Seven impenetrable particles of unequal masses

Point particles of masses 2, 2, 3, 2, 3, 4 and 4 keep that order in a hard box of length 1. H = −Σ(1/mᵢ)∂ᵢ², and ψ vanishes at every contact, so this is a billiard in a 7-simplex. Bound its ground energy E, in units of π².

Bounds are rounded outwards (lower ones down, upper ones up). Percentages come from the printed bounds.

Equal masses m are free fermions with E = 140/m, and adding mass lowers E, so 35 ≤ E ≤ 70.

Let s₀, …, s₇ be the gaps. Their product φ is positive, and its local energy Hφ/φ, whose minimum is a lower bound (Barta), is 1/(s₀s₁) + 1/(s₁s₂) + 2/(3s₂s₃) + 1/(s₃s₄) + 2/(3s₄s₅) + 1/(2s₅s₆) + 1/(2s₆s₇). Apply AM–GM with the weights (8, 6, 5, 7, 5, 4, 6)/41. The resulting monomial is least at s = (8, 14, 11, 12, 12, 9, 10, 6)/82, so π²E ≥ 8×41³/(6⁶·8⁸·9⁹·10¹⁰·11¹¹·12³⁰·14²¹·15¹⁰·16¹²·24⁶)^(1/41), or E ≥ 32.08.

Dropping the kinetic energy of every (k + 1)-th particle turns it into a wall that may stand anywhere. A block between walls costs e/length², and by Hölder the blocks together cost at least (Σ∛e)³. Unequal blocks are triangles and tetrahedra, certified by finite elements. Their e and all cube roots are rounded down.

k | frozen particles | blocks' masses and e | cost
1 | 1, 3, 5, 7 | (2) 1/2; (2) 1/2; (4) 1/4 | (0.793 + 0.793 + 0.629)³ ≥ 10.86
1 | 2, 4, 6 | (2) 1/2; (3) 1/3; (3) 1/3; (4) 1/4 | (0.793 + 0.693 + 0.693 + 0.629)³ ≥ 22.14
2 | 1, 4, 7 | (2, 3) 2.062; (3, 4) 1.450 | (1.272 + 1.131)³ ≥ 13.87
2 | 2, 5 | (2) 1/2; (3, 2) 2.062; (4, 4) 5/4 | (0.793 + 1.272 + 1.077)³ ≥ 31.01
2 | 3, 6 | (2, 2) 5/2; (2, 3) 2.062; (4) 1/4 | (1.357 + 1.272 + 0.629)³ ≥ 34.58
3 | 1, 5 | (2, 3, 2) 6.265; (4, 4) 5/4 | (1.843 + 1.077)³ ≥ 24.89
3 | 2, 6 | (2) 1/2; (3, 2, 3) 5.325; (4) 1/4 | (0.793 + 1.746 + 0.629)³ ≥ 31.79
3 | 3, 7 | (2, 2) 5/2; (2, 3, 4) 4.953 | (1.357 + 1.704)³ ≥ 28.68
3 | 4 | (2, 2, 3) 6.125; (3, 4, 4) 3.888 | (1.829 + 1.572)³ ≥ 39.33

Each particle moves in k of its k + 1 rows, so E ≥ 10.86 + 22.14 ≥ 33.00, E ≥ (13.87 + 31.01 + 34.58)/2 ≥ 39.73 and E ≥ (24.89 + 31.79 + 28.68 + 39.33)/3 ≥ 41.56. From above, try Πsᵃ, with a power a for each gap.

gap | adjacent Σ1/m | a | Σ(1/m)/(2a − 1) | mean s
s₀ | 1/2 | 5/4 | 1/3 | 3.5/29.5 = 0.119
s₁ | 1/2 + 1/2 = 1 | 3/2 | 1/2 | 4/29.5 = 0.136
s₂ | 1/2 + 1/3 = 5/6 | 3/2 | 5/12 | 4/29.5 = 0.136
s₃ | 1/3 + 1/2 = 5/6 | 3/2 | 5/12 | 4/29.5 = 0.136
s₄ | 1/2 + 1/3 = 5/6 | 3/2 | 5/12 | 4/29.5 = 0.136
s₅ | 1/3 + 1/4 = 7/12 | 5/4 | 7/18 | 3.5/29.5 = 0.119
s₆ | 1/4 + 1/4 = 1/2 | 5/4 | 1/3 | 3.5/29.5 = 0.119
s₇ | 1/4 | 1 | 1/4 | 3/29.5 = 0.102

With Σ(2a + 1) = 29.5 and the fourth column's sum, Dirichlet's integral gives π²E ≤ 28.5×27.5×(55/18)/4. A polynomial factor improves on it:

degree | terms | E ≤ | excess over 41.56 | time
0 | 1 | 60.67 | 46% | 4 ms
1 | 8 | 60.33 | 45% | 4 ms
2 | 36 | 55.64 | 34% | 6 ms
3 | 120 | 54.59 | 31% | 20 ms

So 41.56 ≤ E ≤ 54.59, where the lower bound is that of k = 3. The last trial state has the mean gaps (0.115, 0.145, 0.138, 0.138, 0.137, 0.121, 0.114, 0.092).